Magnetization steps of spins 5/2 on a pair of butterflies linked at the bodies

All 8 sites have spin s = 5/2. H = Σ J Sᵢ·Sⱼ over 12 bonds:
J = 1 on 1–2, 1–3, 1–4, 1–5, 2–3, 2–4, 2–6, 5–6, 5–7, 5–8, 6–7, 6–8
Bound the lowest energy E(S) of each total spin. With M the total Sᶻ, which M are provably the ground state's in H − hM?

Bounds on E(S) are rounded outwards (lower ones down, upper ones up). Gaps, steps and percentages come from the printed numbers.

The polarized state has E(20) = 12×6.25 = 75. A magnon Σ uᵢS⁻ᵢ lowers this by ε if εuᵢ = Σⱼ J sⱼ(uᵢ − uⱼ). Here Σⱼ J sⱼ is 10 on {1,2,5,6} and 5 on {3,4,7,8}, which leads to ε(ε − 5)²(ε − 10)²(ε − 15)(ε² − 15ε + 25) = 0. The largest ε is 15. With each spin split into 2s spins 1/2, magnons are bosons whose hard cores and SᶻSᶻ repulsion (J > 0) only raise the energy, so E(20 − k) ≥ 75 − 15k, and ε is the saturation field. A mode with this ε has u = 1 on {1,6} and −1 on {2,5}, and 0 elsewhere.

For S = 10, split H − 7.25M into solvable pieces, whose minima add up to a lower bound. S(A) sums the spins on the sites A, and a ⊗ b → c gives the sizes of two spins and of their sum. M′ is a piece's own M:
  S₁·S₅ − M′ is least at 5/2 ⊗ 5/2 → 0: −8.75 − 1×0 = −8.75; likewise S₂·S₆
  0.5 S₁·S(3,4) − 2.75M′ is least at 5/2 ⊗ 5 → 9/2: 0.5×(−7) − 2.75×(9/2) = −15.875; likewise S₂·S(3,4), S₅·S(7,8) and S₆·S(7,8)
  0.25 S(1,2,3)² − 1.75M′ is least at spin 5/2: 0.25×8.75 − 1.75×(5/2) = −2.1875; likewise S(1,2,4)², S(5,6,7)² and S(5,6,8)²
Bonds in several pieces get their full J: 2×0.5 = 1 on 1–2, 1–3 (and bonds equivalent by symmetry). The pieces' fields total 2.75 + 2×1.75 + 1 = 7.25 on 1, 2, 5, 6; 2×2.75 + 1.75 = 7.25 on 3, 4, 7, 8. Subtract the squares' s(s+1) terms, 26.25. The sum is −2×8.75 − 4×15.875 − 4×2.1875 − 26.25 = −116, so at M = S, E(S) ≥ −116 + 7.25S.

A moment bound minimizes ⟨H⟩ requiring only ⟨O†O⟩ ≥ 0 for spin polynomials O of a given degree (at degree 3, scalars and vectors on connected sites), and that S² acts as S(S+1) in the moments used. From degree 2 it also uses two facts about a sector's lowest state: ⟨[H, Sᵢ·Sⱼ×Sₖ]⟩ = 0, and ⟨[O, [H, O]]⟩ ≥ 0 for O = Σ c Sᵢ·Sⱼ. At S = 10 the sizes are 7 (<0.1 s), 67 (<0.1 s) and 258 (0.2 s) moments. Certified bounds on E(S), with the pieces retuned for each S:
S | multiplets | magnons ≥ | pieces ≥ | degree 1 ≥ | degree 2 ≥ | degree 3 ≥ | trial ≤
19 | 7 | 60.00 | 58.75 | 39.67 | 59.92 | 59.99 | 60.00
18 | 28 | 45.00 | 42.50 | 26.59 | 45.84 | 45.97 | 45.98
17 | 84 | 30.00 | 28.25 | 14.51 | 32.74 | 32.93 | 32.94
16 | 210 | 15.00 | 14.00 | 3.42 | 20.62 | 20.87 | 20.89
15 | 462 | 0.00 | 2.25 | −6.66 | 9.48 | 9.78 | 9.81
14 | 916 | −15.00 | −9.50 | −15.74 | −0.67 | −0.33 | −0.30
13 | 1660 | −30.00 | −19.25 | −23.82 | −9.85 | −9.48 | −9.44
12 | 2779 | −45.00 | −29.00 | −30.90 | −18.07 | −17.69 | −17.61
11 | 4333 | −60.00 | −36.25 | −37.01 | −25.37 | −25.00 | −24.86
10 | 6328 | −75.00 | −43.50 | −42.51 | −31.68 | −31.40 | −31.28
9 | 8680 | −90.00 | −50.25 | −47.51 | −36.80 | −36.36 | −35.99
8 | 11,200 | −105.00 | −56.00 | −52.01 | −41.35 | −40.83 | −40.64
7 | 13,600 | −120.00 | −61.31 | −56.01 | −45.39 | −44.87 | −44.68
6 | 15,520 | −135.00 | −65.08 | −59.51 | −48.91 | −48.44 | −48.32
5 | 16,576 | −150.00 | −67.90 | −62.51 | −51.89 | −51.50 | −51.42
4 | 16,429 | −165.00 | −68.00 | −65.01 | −54.32 | −54.02 | −53.96
3 | 14,875 | −180.00 | −68.00 | −67.01 | −56.22 | −56.00 | −55.96
2 | 11,900 | −195.00 | −68.00 | −68.51 | −57.61 | −57.44 | −57.42
1 | 7700 | −210.00 | −68.00 | −69.51 | −58.51 | −58.39 | −58.37
0 | 2666 | −225.00 | −68.00 | −70.01 | −58.95 | −58.85 | −58.84

Relative to the spectrum's width, about 75 + 58.84 = 133.84, the worst gaps to the trial energies are 124% for magnons (at S = 0), 13% for pieces (at S = 6), 15% for degree 1 (at S = 19), 0.61% for degree 2 (at S = 9) and 0.28% for degree 3 (at S = 9).

M = S is lowest wherever its trial energy − hS is below the lower bound − hS′ of every other spin S′. That proves these steps below saturation:
  M = 0 between h = 0 and −58.39 + 58.84 = 0.45
  M = 1 between h = −58.37 + 58.85 = 0.48 and −57.44 + 58.37 = 0.93
  M = 2 between h = −57.42 + 58.39 = 0.97 and −56 + 57.42 = 1.42
  M = 3 between h = −55.96 + 57.44 = 1.48 and −54.02 + 55.96 = 1.94
  M = 4 between h = −53.96 + 56 = 2.04 and −51.5 + 53.96 = 2.46
  M = 5 between h = −51.42 + 54.02 = 2.6 and −48.44 + 51.42 = 2.98
  M = 6 between h = −48.32 + 51.5 = 3.18 and −44.87 + 48.32 = 3.45
  M = 7 between h = −44.68 + 48.44 = 3.76 and −40.83 + 44.68 = 3.85
  M = 8 between h = −40.64 + 44.87 = 4.23 and −36.36 + 40.64 = 4.28
  M = 10 between h = −31.28 + 36.36 = 5.08 and −25 + 31.28 = 6.28
  M = 11 between h = −24.86 + 31.4 = 6.54 and −17.69 + 24.86 = 7.17
  M = 12 between h = −17.61 + 25 = 7.39 and −9.48 + 17.61 = 8.13
  M = 13 between h = −9.44 + 17.69 = 8.25 and −0.33 + 9.44 = 9.11
  M = 14 between h = −0.3 + 9.48 = 9.18 and 9.78 + 0.3 = 10.08
  M = 15 between h = 9.81 + 0.33 = 10.14 and 20.87 − 9.81 = 11.06
  M = 16 between h = 20.89 − 9.78 = 11.11 and 32.93 − 20.89 = 12.04
  M = 17 between h = 32.94 − 20.87 = 12.07 and 45.97 − 32.94 = 13.03
  M = 18 between h = 45.98 − 32.93 = 13.05 and 60 − 45.98 = 14.02
  M = 19 between h = 60 − 45.97 = 14.03 and 75 − 60 = 15
The widest of these, at 1/2 of the full M, spans 8.0% of the saturation field. The table leaves M = 9 undecided.